An electron outside a charged metal sphere

The sphere has radius a = 15 and charge 1, and the electron has ℓ = 8. At height z, with the centrifugal term included, v = 0.25/z − 0.25/(z + 30) − 43.5/(z + 15)² + 1/(z + 15). In atomic units H = −½ d²/dz² + V on the continuum z > 0, with a hard wall at 0 and V = −v. Enclose E, the lowest level.

Bounds are rounded outwards (lower ones down, upper ones up). Gaps and percentages come from the printed numbers.

Near 0, v ≈ 0.25/z − 0.135, and far out v ≈ 1/(z + 15) − 36/(z + 15)² + 1687.5/(z + 15)⁴.

The positive function ψ = z (z + 1.8)^(−0.486) exp(−0.01z) has
  Hψ/ψ = V − 0.00005 + 0.28/z − 0.27486/(z + 1.8) − 0.361098/(z + 1.8)².
Interval arithmetic shows that this exceeds −0.00695 everywhere, so by Barta's theorem E does too.
Some values, each from the unrounded v:
z | z·v | V | Hψ/ψ
2 | 0.0510 | −0.0255 | 0.0171
7 | −0.108 | 0.0155 | 0.0195
20 | 0.0112 | −5.61e-4 | 2.07e-5
30 | 0.147 | −0.00491 | −0.00462
50 | 0.348 | −0.00696 | −0.00685
70 | 0.477 | −0.00682 | −0.00676
100 | 0.598 | −0.00598 | −0.00597
200 | 0.775 | −0.00387 | −0.00389
300 | 0.844 | −0.00281 | −0.00284

Temple's E ≥ ⟨H⟩ − variance/(ρ − ⟨H⟩) needs a floor ρ under all but one level. Counting nodes in a staircase below V gives ρ = −0.0052. The trial φ = z (1 − 0.221z)exp(−0.029z) has Hφ = z (0.0420115 + 0.0000929305z)exp(−0.029z) + (V + 0.25/z)φ, so ⟨H⟩ ≈ 0.000142 − 0.006042 = −0.005900, the first term being kinetic, with variance 9.01e-7. Subtracting 9.01e-7/0.0007 gives E ≥ −0.0072.

Lehmann's and Ritz's bounds from z (1 + (α − 0.25)z)exp(−αz), with a geometric sequence of α chosen afresh in each row. The moments (uncertified) are Ritz's, and the variance is that of the mixture with the highest Temple bound. Gaps are relative to the binding at the best upper bound.
functions | first α | ratio | ⟨z⟩ | ⟨v⟩ | variance | lower | upper | gap/binding | seconds, given the α
1 | 0.029 | – | 88.6 | 0.00604 | 9.0e-7 | −0.0072 | −0.0058 | 0.22 | 0.009
2 | 0.046 | 1.2 | 75.4 | 0.00642 | 2.3e-7 | −0.00640 | −0.00616 | 0.038 | 0.01
3 | 0.055 | 1.2 | 71.9 | 0.00651 | 1.0e-7 | −0.006309 | −0.006208 | 0.016 | 0.02
5 | 0.05 | 1.2 | 69.0 | 0.00660 | 5.5e-9 | −0.0062392 | −0.0062351 | 6.6e-4 | 0.02
8 | 0.06 | 1.2 | 68.8 | 0.00660 | 1.5e-10 | −0.00623609 | −0.00623596 | 2.1e-5 | 0.04
12 | 0.05 | 1.2 | 68.8 | 0.00660 | 3.9e-13 | −0.00623596621 | −0.00623596583 | 6.1e-8 | 0.05

So −0.00623596621 ≤ E ≤ −0.00623596583. Half of the variance comes from z < 45 with one function, and from z < 160 with 12. Relative to the binding energy, the earlier lower bound falls short of the best upper one by 11% (Barta). The state is bound by about 170 meV, 3.6 nm above the wall on average.

Some low levels:
level | lower | upper
1 | −0.0062360 | −0.0062359
2 | −0.0050514 | −0.0050513
3 | −0.0041748 | −0.0041738
4 | −0.0035077 | −0.0035060